Rotating before bounding: a compass model in a field on a triangle with a tail

Each site has a spin ½ with Pauli matrices X, Y, Z, and a string is a product of these. Enclose the lowest eigenvalue E₀ of
  (a) H = −2X₁X₂ − 3Z₁Z₃ − 3Y₂Y₃ − 2X₃X₄ − 2X₁ − 2X₂ − X₃ − X₄
  (b) H = −3Y₁Y₂ − X₁X₃ − 3Z₂Z₃ − Y₃Y₄ − Z₁ − Z₂ − Z₃ − 2Z₄
  (c) H = −X₁X₂ − 2Z₁Z₃ − 2Y₂Y₃ − 3X₃X₄ − X₁ − X₂ − X₃ − X₄

Bounds, including intermediate ones, are rounded outwards (lower ones down, upper ones up). Percentages come from the rounded numbers as printed.

(a) A sum Σ aP of mutually anticommuting strings squares to Σ a², so it is at least −√(Σ a²). Splitting the terms into such groups,
  −3Z₁Z₃ − 3Y₂Y₃ − 2X₃X₄ ≥ −√(9 + 9 + 4) = −√22
  −2X₁ − 2X₂ − 2X₁X₂ − X₃ − X₄ ≥ −8 (term by term)
and E₀ ≥ −8 − √22 ≥ −12.6905.

A unitary U = exp(iθG/2) keeps the spectrum but changes this bound, so G and θ can be chosen to improve it. A string P that anticommutes with G becomes U†PU = cP + i·sPG, where c = cos θ and s = sin θ. G = Y₁X₂Z₃ with c = 0.6, s = 0.8 sends
  −2X₁X₂ → −1.2X₁X₂ + 1.6Z₁Z₃, −3Z₁Z₃ → −1.8Z₁Z₃ − 2.4X₁X₂, −2X₃X₄ → −1.2X₃X₄ − 1.6Y₁X₂Y₃X₄, −2X₁ → −1.2X₁ + 1.6Z₁X₂Z₃, −X₃ → −0.6X₃ − 0.8Y₁X₂Y₃
and gives H′ = −3.6X₁X₂ − 0.2Z₁Z₃ − 3Y₂Y₃ − 1.2X₃X₄ − 1.6Y₁X₂Y₃X₄ − 1.2X₁ + 1.6Z₁X₂Z₃ − 2X₂ − 0.6X₃ − 0.8Y₁X₂Y₃ − X₄.

Grouping again,
  −1.2X₁ + 1.6Z₁X₂Z₃ ≥ −2
  −2X₂ ≥ −2
  −3.6X₁X₂ − 3Y₂Y₃ − 1.6Y₁X₂Y₃X₄ ≥ −4.952
  −0.6X₃ − 0.2Z₁Z₃ ≥ −0.633
  −0.8Y₁X₂Y₃ − 1.2X₃X₄ ≥ −1.443
  −X₄ ≥ −1
so E₀ ≥ −12.028.

For an upper bound, use the original H and take these blocks side by side (unnormalized, with Z = 1 on ↑):
  5|↑↑↑⟩ + 5|↑↑↓⟩ + 7|↑↓↑⟩ + 3|↑↓↓⟩ + 3|↓↑↑⟩ + 7|↓↑↓⟩ + 5|↓↓↑⟩ + 5|↓↓↓⟩ on sites 1, 2 and 3, with ⟨X₁⟩ = ⟨X₂⟩ = 25/27, ⟨X₃⟩ = ⟨X₁X₂⟩ = 23/27, ⟨Z₁Z₃⟩ = ⟨Y₂Y₃⟩ = 10/27
  |↑⟩ + |↓⟩ on site 4, with ⟨X₄⟩ = 1
A term's mean is the product of its parts' means in the blocks. This gives ⟨H⟩ = −2·(23/27) − 3·(10/27) − 3·(10/27) − 2·(23/27) − 2·(25/27) − 2·(25/27) − 23/27 − 1 = −302/27 ≤ −11.1851.

Hence −12.028 ≤ E₀ ≤ −11.1851, a gap of 7.5% of the trial energy's depth below the spectrum's mean (at 0). Numerically (uncertified) E₀ ≈ −11.1854, so the lower bound has over 99% of the slack.

(b) Grouping the terms,
  −3Y₁Y₂ − X₁X₃ − 3Z₂Z₃ ≥ −√(9 + 1 + 9) = −√19
  −2Z₄ − Y₃Y₄ ≥ −√(4 + 1) = −√5
  −Z₁ − Z₂ − Z₃ ≥ −3 (term by term)
and E₀ ≥ −3 − √5 − √19 ≥ −9.5950.

G = X₁Y₂ with c = 0.96, s = −0.28 sends
  −3Y₁Y₂ → −2.88Y₁Y₂ + 0.84Z₁, −3Z₂Z₃ → −2.88Z₂Z₃ + 0.84X₁X₂Z₃, −Z₁ → −0.96Z₁ − 0.28Y₁Y₂, −Z₂ → −0.96Z₂ + 0.28X₁X₂
and gives H′ = −3.16Y₁Y₂ − 0.12Z₁ − X₁X₃ − 2.88Z₂Z₃ + 0.84X₁X₂Z₃ − Y₃Y₄ − 0.96Z₂ + 0.28X₁X₂ − Z₃ − 2Z₄.

Grouping again,
  −0.12Z₁ + 0.28X₁X₂ ≥ −0.305
  −0.96Z₂ + 0.84X₁X₂Z₃ ≥ −1.276
  −3.16Y₁Y₂ − X₁X₃ − 2.88Z₂Z₃ ≥ −4.391
  −Z₃ ≥ −1
  −2Z₄ − Y₃Y₄ ≥ −2.237
so E₀ ≥ −9.209.

For an upper bound, use the original H and start from the state with Z₁ = Z₂ = Z₃ = Z₄ = 1. Apply U in turn for
  G = X₁Y₂, c₁ = 15/17, s₁ = 8/17
  G = Y₁X₃, c₂ = 40/41, s₂ = −9/41
  G = Y₃X₄, c₃ = 40/41, s₃ = 9/41
Only products of the fixed strings have nonzero means in the starting state, so ⟨Y₁Y₂⟩ = s₁ = 8/17, ⟨X₁X₃⟩ = −c₁s₂c₃ = 5400/28577, ⟨Z₂Z₃⟩ = c₁c₂c₃ = 24000/28577, ⟨Y₃Y₄⟩ = s₃ = 9/41, ⟨Z₁⟩ = c₁c₂ = 600/697, ⟨Z₂⟩ = c₁ = 15/17, ⟨Z₃⟩ = c₂c₃ = 1600/1681, ⟨Z₄⟩ = c₃ = 40/41. This gives ⟨H⟩ = −3·(8/17) − 5400/28577 − 3·(24000/28577) − 9/41 − 600/697 − 15/17 − 1600/1681 − 2·(40/41) ≤ −8.9859.

Hence −9.209 ≤ E₀ ≤ −8.9859, a gap of 2.5% of the trial energy's depth below the spectrum's mean (at 0). Numerically E₀ ≈ −9.0101, so the lower bound has 89% of the slack.

(c) Grouping the terms,
  −2Z₁Z₃ − 2Y₂Y₃ − 3X₃X₄ ≥ −√(4 + 4 + 9) = −√17
  −X₁ − X₂ − X₁X₂ − X₃ − X₄ ≥ −5 (term by term)
and E₀ ≥ −5 − √17 ≥ −9.1232.

G = Y₁X₂Z₃ with c = 0.96, s = −0.28 sends
  −X₁X₂ → −0.96X₁X₂ − 0.28Z₁Z₃, −2Z₁Z₃ → −1.92Z₁Z₃ + 0.56X₁X₂, −3X₃X₄ → −2.88X₃X₄ + 0.84Y₁X₂Y₃X₄, −X₁ → −0.96X₁ − 0.28Z₁X₂Z₃, −X₃ → −0.96X₃ + 0.28Y₁X₂Y₃
and gives H′ = −0.4X₁X₂ − 2.2Z₁Z₃ − 2Y₂Y₃ − 2.88X₃X₄ + 0.84Y₁X₂Y₃X₄ − 0.96X₁ − 0.28Z₁X₂Z₃ − X₂ − 0.96X₃ + 0.28Y₁X₂Y₃ − X₄.
G = Y₂Z₃ with c = 0.96, s = 0.28 sends
  −0.4X₁X₂ → −0.384X₁X₂ + 0.112X₁Z₂Z₃, −2Y₂Y₃ → −1.92Y₂Y₃ + 0.56X₃, −2.88X₃X₄ → −2.7648X₃X₄ − 0.8064Y₂Y₃X₄, −0.28Z₁X₂Z₃ → −0.2688Z₁X₂Z₃ + 0.0784Z₁Z₂, −X₂ → −0.96X₂ + 0.28Z₂Z₃, −0.96X₃ → −0.9216X₃ − 0.2688Y₂Y₃
and gives H″ = −0.384X₁X₂ + 0.112X₁Z₂Z₃ − 2.2Z₁Z₃ − 2.1888Y₂Y₃ − 0.3616X₃ − 2.7648X₃X₄ − 0.8064Y₂Y₃X₄ + 0.84Y₁X₂Y₃X₄ − 0.96X₁ − 0.2688Z₁X₂Z₃ + 0.0784Z₁Z₂ − 0.96X₂ + 0.28Z₂Z₃ + 0.28Y₁X₂Y₃ − X₄.

Grouping again,
  −0.96X₁ + 0.84Y₁X₂Y₃X₄ ≥ −1.276
  −0.96X₂ + 0.0784Z₁Z₂ − 0.8064Y₂Y₃X₄ ≥ −1.257
  −0.384X₁X₂ − 0.2688Z₁X₂Z₃ + 0.28Z₂Z₃ ≥ −0.546
  −0.3616X₃ + 0.112X₁Z₂Z₃ + 0.28Y₁X₂Y₃ ≥ −0.471
  −2.2Z₁Z₃ − 2.1888Y₂Y₃ − 2.7648X₃X₄ ≥ −4.157
  −X₄ ≥ −1
so E₀ ≥ −8.707.

For an upper bound, use the original H and start from the state with X₁ = X₂ = X₃ = X₄ = 1. Apply U in turn for
  G = Z₂Y₃, c₁ = 24/25, s₁ = −7/25
  G = Z₁Y₃, c₂ = 24/25, s₂ = 7/25
Then ⟨X₁X₂⟩ = ⟨X₃X₄⟩ = ⟨X₃⟩ = c₁c₂ = 576/625, ⟨Z₁Z₃⟩ = c₁s₂ = 168/625, ⟨Y₂Y₃⟩ = −s₁ = 7/25, ⟨X₁⟩ = c₂ = 24/25, ⟨X₂⟩ = c₁ = 24/25, ⟨X₄⟩ = 1. This gives ⟨H⟩ = −576/625 − 2·(168/625) − 2·(7/25) − 3·(576/625) − 24/25 − 24/25 − 576/625 − 1 = −8.6256.

Hence −8.707 ≤ E₀ ≤ −8.6256, a gap of 0.94% of the trial energy's depth below the spectrum's mean (at 0). Numerically E₀ ≈ −8.6332, so the lower bound has 91% of the slack.